Bounds from closed walks for the Hubbard model on a two-dimensional net with 8-rings and two sites per cell at n = 1

Spin-½ electrons move on an infinite two-dimensional lattice with sites A and B in each cell. Each cell's bonds, with the far end's cell offset in brackets, are of two types:
  α: A–A(0,1), B–B(1,1), with t = 1
  β: A–B, with t = 2
Each site has three bonds.

  H = −Σ_bonds t T_ij + Σ_sites U d_i,

with T_ij = Σ_σ (c†_iσ c_jσ + h.c.), n_i = n_i↑ + n_i↓ and d_i = n_i↑ n_i↓. Here U = 10. There is n = 1 electron per site, and e is the ground-state energy per site. What do closed walks prove about e and ⟨d⟩?

Bounds are rounded outwards (lower ones down, upper ones up). Gaps come from the printed bounds, as does the percentage after “at least”, which is rounded down.

The Langer–Mattis bound. The lattice is bipartite, so averaging over particle–hole conjugation makes every ⟨n_iσ⟩ = ½. Then b_iσ = (2n_i,−σ − 1)c_iσ has {b, b†} = 1 and ⟨{c, b†}⟩ = 0, so c and b obey Pauli's principle as two orbitals would. Since d = (c†b + b†c)/4 + n_σ/2, H is quadratic in them apart from U/4 per site, and a level ε of the hopping matrix gives the block [[ε, 1.25], [1.25, 0]] for each spin. Filling the negative levels gives
  e ≥ 2.5 − avg √(ε² + 6.25),
where avg is the mean over that matrix's spectrum. The Fermi sea in a staggered magnetic field ±Δ has ⟨d_i⟩ = ¼ − m_i², m_i being its staggered shift of ⟨n_i↑⟩. With |U|m² ≥ 2Δm − Δ²/|U|,
  e ≤ 2.5 + Δ²/10 − avg √(ε² + Δ²).

At wave vector k the levels solve ε² + (2 cos k₂ + 2 cos(k₁ + k₂))ε − 4 + 2 cos k₁ + 2 cos(k₁ + 2k₂) = 0. Let w count the walks of j steps to each site, weighted by the product of their t. Then Σw², averaged over the start, is M_2j = avg ε^2j.
  From A (and likewise B), by j:
    1: 2 on B; 1 on A(0,−1), A(0,1). Σw² = 6.
    2: 6 on A; 2 on B(−1,−1), B(0,−1), B(0,1), B(1,1); 1 on A(0,−2), A(0,2). Σw² = 54.
    3: 16 on B; 11 on A(0,−1), A(0,1); 4 on A(−1,−1), A(1,1); 2 on B(−2,−2), B(−1,−2), B(−1,0), B(0,−2), B(0,2), B(1,0), B(1,2), B(2,2); 1 on A(0,−3), A(0,3). Σw² = 564.
    4: 54 on A; 26 on 4 sites; 16 on A(0,−2), A(0,2); 8 on 4 sites; 4 on A(−2,−2), A(2,2); 2 on 12 sites; 1 on A(0,−4), A(0,4). Σw² = 6470.
    5: 160 on B; 122 on A(0,−1), A(0,1); 68 on A(−1,−1), A(1,1); 44 on 4 sites; 36 on 4 sites; 21 on A(0,−3), A(0,3); 12 on 4 sites; 8 on 4 sites; 4 on A(−3,−3), A(3,3); 2 on 16 sites; 1 on A(0,−5), A(0,5). Σw² = 79356.
    6: 564 on A; 332 on 4 sites; 215 on A(0,−2), A(0,2); 168 on 4 sites; 88 on A(−2,−2), A(2,2); 62 on 8 sites; 46 on 4 sites; 26 on A(0,−4), A(0,4); 16 on 4 sites; 12 on 4 sites; 8 on 4 sites; 4 on A(−4,−4), A(4,4); 2 on 20 sites; 1 on A(0,−6), A(0,6). Σw² = 1022364.
So M_2 = 6, M_4 = 54, M_6 = 564, M_8 = 6470, M_10 = 79356 and M_12 = 1022364.

In x = ε², the square root has negative even derivatives and positive odd ones. So Gauss's quadrature overestimates its mean, and Radau's, with an extra node at x = 0, underestimates it.
  One Gauss node, at M_2: e ≥ 2.5 − √(6 + 6.25) ≥ −1.0000.
  One Radau node, at M_4/M_2 = 9 with weight M_2²/M_4 = 2/3, and Δ = 4.4: 2.5 + 1.936 − (1/3) × 4.4 − (2/3)√(9 + 19.36) gives e ≤ −0.5809.
More nodes are zeros of the orthogonal polynomials P_(j+1) = εP_j − a_j P_(j−1), with a_j = 6, 3, 13/3, 59/13, 27821/6903, ≈3.7684. Numbers marked ≈ are rounded from exact fractions, which the later steps use. An equation with ≈ has rounded coefficients, and the nodes solve the exact one. Each sum is of weight × square root, and its bound is certified from unrounded values.
  Gauss, to M_6: 3x² − 40x + 78 = 0 at 2.37197 and 10.96137; 0.57762 × 2.93632 + 0.42238 × 4.14866 ≈ 3.44839, so e ≥ −0.9484.
  Radau, to M_8, Δ = 4.4: 39x² − 697x + 2607 = 0 at 5.32978 and 12.54202; 0.20368 × 4.40000 + 0.55287 × 4.96888 + 0.24345 × 5.64819 ≈ 5.01839, so e ≤ −0.5823.
  Gauss, to M_10: 1593x³ − 34890x² + 192089x − 166926 = 0 at 1.06500, 7.23197 and 13.60510; 0.35391 × 2.70463 + 0.49694 × 3.67178 + 0.14915 × 4.45591 ≈ 3.44645, so e ≥ −0.9465.
  Radau, to M_12, Δ = 4.4: x³ − 25.67x² + 187.93x − 356.69 ≈ 0 at 2.950271, 8.504989 and 14.215168; 0.143845 × 4.400000 + 0.338612 × 4.723375 + 0.412589 × 5.278730 + 0.104954 × 5.794408 ≈ 5.018402, so e ≤ −0.5824.
Walks of 16, 24 or 32 steps give −0.9464 ≤ e ≤ −0.5824, in <0.1 s. By Radau's rule the lower formula is at most −0.9463.

Anderson's bound instead spreads one cell of H − μN over equivalent terms of an operator h on the sites A00 A01 B01 A02 B02 A03, numbered from 1, and takes its lowest level over all particle numbers. Sites are named by position, so B10 is site B of cell (1,0). The best weights, at μ = 5.01, round to
  h = −0.91(T_12 + T_46)/2 − 1.09 T_24 − 2(T_23 + T_45)/2 − 0.01(d_1 + d_6)/2 + 16.94(d_2 + d_4)/2 + 3.07(d_3 + d_5)/2 − 8.48(n_2 + n_4)/2 − 1.54(n_3 + n_5)/2.
With 0, 1, 2, … electrons the lowest levels are about 0.00, −5.58, −9.65, −10.80, −11.808, −11.822, −11.838, −11.827, −11.818, −10.81, −9.67, −5.61, −0.04. The proved minimum gives e ≥ [−11.8376 + 5.01 × 2]/2 = −0.9088.
Below, U varies, and the best bounds' gap is relative to |upper bound|.
U | Langer–Mattis | cluster | upper bound | gap
2.5 | −1.7220 | −1.8903 | −1.5969 | 7.8%
5 | −1.3761 | −1.4576 | −1.0674 | 29%
10 | −0.9464 | −0.9088 | −0.5824 | 56%
20 | −0.5549 | −0.4746 | −0.2977 | 59%
40 | −0.2936 | −0.2361 | −0.1496 | 58%
The cluster is better at U = 10, 20 and 40. At large U the two formulas tend to −12/|U| and −6/|U|.

At U = 10, a matrix-product state of bond dimension 120 on independent strips improves the upper bound to −0.7903, so at least 57% of the gap between the two 32-step bounds lies on the upper side. Thus −0.9088 ≤ e ≤ −0.7903. The lower bound comes from the cluster, as worked above. Since e is concave in U with slope ⟨d⟩, the chord to U = 20 gives ⟨d⟩ ≥ (−0.4746 + 0.7903)/10 ≥ 0.031, and that to U = 5 gives ⟨d⟩ ≤ (−0.7903 + 1.3761)/5 ≤ 0.118. Uncertified, the lower formula's slope is 0.063, and the best trial state has 0.062.